Consistent marginals for the spin-1 XXZ chain with single-ion anisotropy and biquadratic exchange

Each site n ∈ ℤ has a spin Sₙ of length 1 (ħ = 1), and

H = Σₙ [SˣₙSˣₙ₊₁ + SʸₙSʸₙ₊₁ + 2 SᶻₙSᶻₙ₊₁ − 0.25 (Sᶻₙ)² + 0.2 (Sₙ·Sₙ₊₁)²].

Bound the ground-state energy per site, e, by requiring a cluster's density matrix to look translation invariant.

Gaps and percentages come from the printed, rounded numbers.

On S₁S₂S₃, sharing each term equally among its copies gives

K = (1/2) (Sˣ₁Sˣ₂ + Sʸ₁Sʸ₂ + Sˣ₂Sˣ₃ + Sʸ₂Sʸ₃) + Sᶻ₁Sᶻ₂ + Sᶻ₂Sᶻ₃ − (1/12) [(Sᶻ₁)² + (Sᶻ₂)² + (Sᶻ₃)²] + (1/10) [(S₁·S₂)² + (S₂·S₃)²],

whose translates add up to H. The sectors of K begin at −1.450 for total Sᶻ = 0 (7 states), −2.0110 for ±1 (6), −0.333 for ±2 (3) and 1.95 for ±3 (1). So e ≥ −2.0110 (bounds are verified and rounded outwards). Averaged over translations, the true state has the same reduced density matrix (marginal) on S₁S₂ and S₂S₃, and minimizing ⟨K⟩ under that condition raises the bound to −1.9923. To see what matters, each row below requires one more operator to have the same mean on all its copies in the cluster. Each was picked for its gain and simplicity, from up to 13 tried at that step.

operator | copies' means in the previous optimal density matrix | e ≥ | part of the full gain so far
(Sᶻₙ)² | 0.956, 0.927, 0.956 | −1.9923 | 100%

The multipliers of these conditions add terms that cancel between translates. Rounded, they give the certificate

K′ = 0.5 (Sˣ₁Sˣ₂ + Sʸ₁Sʸ₂) + 0.5 (Sˣ₂Sˣ₃ + Sʸ₂Sʸ₃) + Sᶻ₁Sᶻ₂ + Sᶻ₂Sᶻ₃ + 0.46875 (Sᶻ₁)² − 1.1875 (Sᶻ₂)² + 0.46875 (Sᶻ₃)² + 0.1 (S₁·S₂)² + 0.1 (S₂·S₃)².

On |1, 1, −1⟩, |1, 0, 0⟩, |1, −1, 1⟩, |0, 1, 0⟩, |0, 0, 1⟩, |−1, 1, 1⟩ the matrix is [[0.05, 0.4, 0.1, 0, 0, 0], [0.4, 0.76875, 0.4, 0.5, 0, 0], [0.1, 0.4, −1.85, 0, 0.4, 0.1], [0, 0.5, 0, −0.9875, 0.5, 0], [0, 0, 0.4, 0.5, 0.76875, 0.4], [0, 0, 0.1, 0, 0.4, 0.05]]. The sectors of K′ begin at −1.783 for total Sᶻ = 0, −1.9923 for ±1, 0.030 for ±2 and 1.95 for ±3. So e ≥ −1.9923.

On S₁…S₄, equal shares give −1.9937, and equal marginals on S₁S₂S₃ and S₂S₃S₄ give −1.9729.

operator | copies' means in the previous optimal density matrix | e ≥ | part of the full gain so far
SᶻₙSᶻₙ₊₁ | −0.936, −0.904, −0.936 | −1.9733 | 98%

Rounded, the multipliers of these conditions give

K″ = 0.33 (Sˣ₁Sˣ₂ + Sʸ₁Sʸ₂) + 0.34 (Sˣ₂Sˣ₃ + Sʸ₂Sʸ₃) + 0.33 (Sˣ₃Sˣ₄ + Sʸ₃Sʸ₄) + 0.17 Sᶻ₁Sᶻ₂ + 1.66 Sᶻ₂Sᶻ₃ + 0.17 Sᶻ₃Sᶻ₄ − 0.06 (Sᶻ₁)² − 0.065 (Sᶻ₂)² − 0.065 (Sᶻ₃)² − 0.06 (Sᶻ₄)² + 0.07 (S₁·S₂)² + 0.06 (S₂·S₃)² + 0.07 (S₃·S₄)².

The lowest sectors of K″ begin at −1.9730 for total Sᶻ = 0, −1.878 for ±1 and −1.675 for ±2. So e ≥ −1.9730. This beats the last row, because rounding has also made the shares of SˣₙSˣₙ₊₁ + SʸₙSʸₙ₊₁, (Sᶻₙ)² and (Sₙ·Sₙ₊₁)² unequal. The full −1.9729 uses all the conditions, in a separate certificate.

Matrix-product states of bond dimension χ give e ≤ −1.9592 (χ = 2), −1.9602 (χ = 4) and −1.9603 (χ = 8 to 32). The best product state found has −1.8500, so the correlation energy is about 0.1103. The table's three lower bounds impose no condition, equal means for the terms of H, and equal marginals. The gap from the third to −1.9603 is given relative to the correlation energy.

cluster | states | no condition | terms of H | marginals | gap | time
S₁S₂ | 9 | −2.152 | −2.152 | −2.152 | 174% | 0.4 s
S₁S₂S₃ | 27 | −2.0110 | −1.9923 | −1.9923 | 29% | 0.06 s
S₁…S₄ | 81 | −1.9937 | −1.9729 | −1.9729 | 11% | 0.1 s
S₁…S₅ | 243 | −1.985 | −1.9644 | −1.9642 | 3.5% | 0.5 s

Hence −1.9642 ≤ e ≤ −1.9603. The lower bound comes from the marginals on S₁…S₅, by a separate certificate that is not printed. On S₁…S₅, operators outside H close 5% of the gap left at −1.9644.

uncertified mean | optimum on 3 spins | on 5 | trial state
SˣₙSˣₙ₊₁ + SʸₙSʸₙ₊₁ | −0.370 | −0.295 | −0.274
SᶻₙSᶻₙ₊₁ | −0.916 | −0.935 | −0.942
(Sᶻₙ)² | 0.944 | 0.958 | 0.962
(Sₙ·Sₙ₊₁)² | 2.231 | 2.200 | 2.192

The optimum has entropy 1.00 bits on S₁S₂S₃ but 1.31 on S₁S₂, a drop that no translation-invariant state can have. On S₁…S₅ the drop is 0.25 bits.

With coefficient g on O = (Sₙ·Sₙ₊₁)², equal marginals within S₁…S₅ and freshly optimized trial states with χ ≤ 16 give:

g | e ≥ | e ≤ | product state | gap | ⟨O⟩ at the optimum | in the trial state
0.1 | −2.1868 | −2.1820 | −2.0500 | 3.6% | 2.250 | 2.242
0.2 | −1.9642 | −1.9603 | −1.8500 | 3.5% | 2.200 | 2.192
0.3 | −1.7471 | −1.7438 | −1.6500 | 3.5% | 2.143 | 2.138
0.4 | −1.5360 | −1.5329 | −1.4500 | 3.7% | 2.076 | 2.079
0.6 | −1.1370 | −1.1299 | −1.0500 | 8.9% | 1.909 | 1.947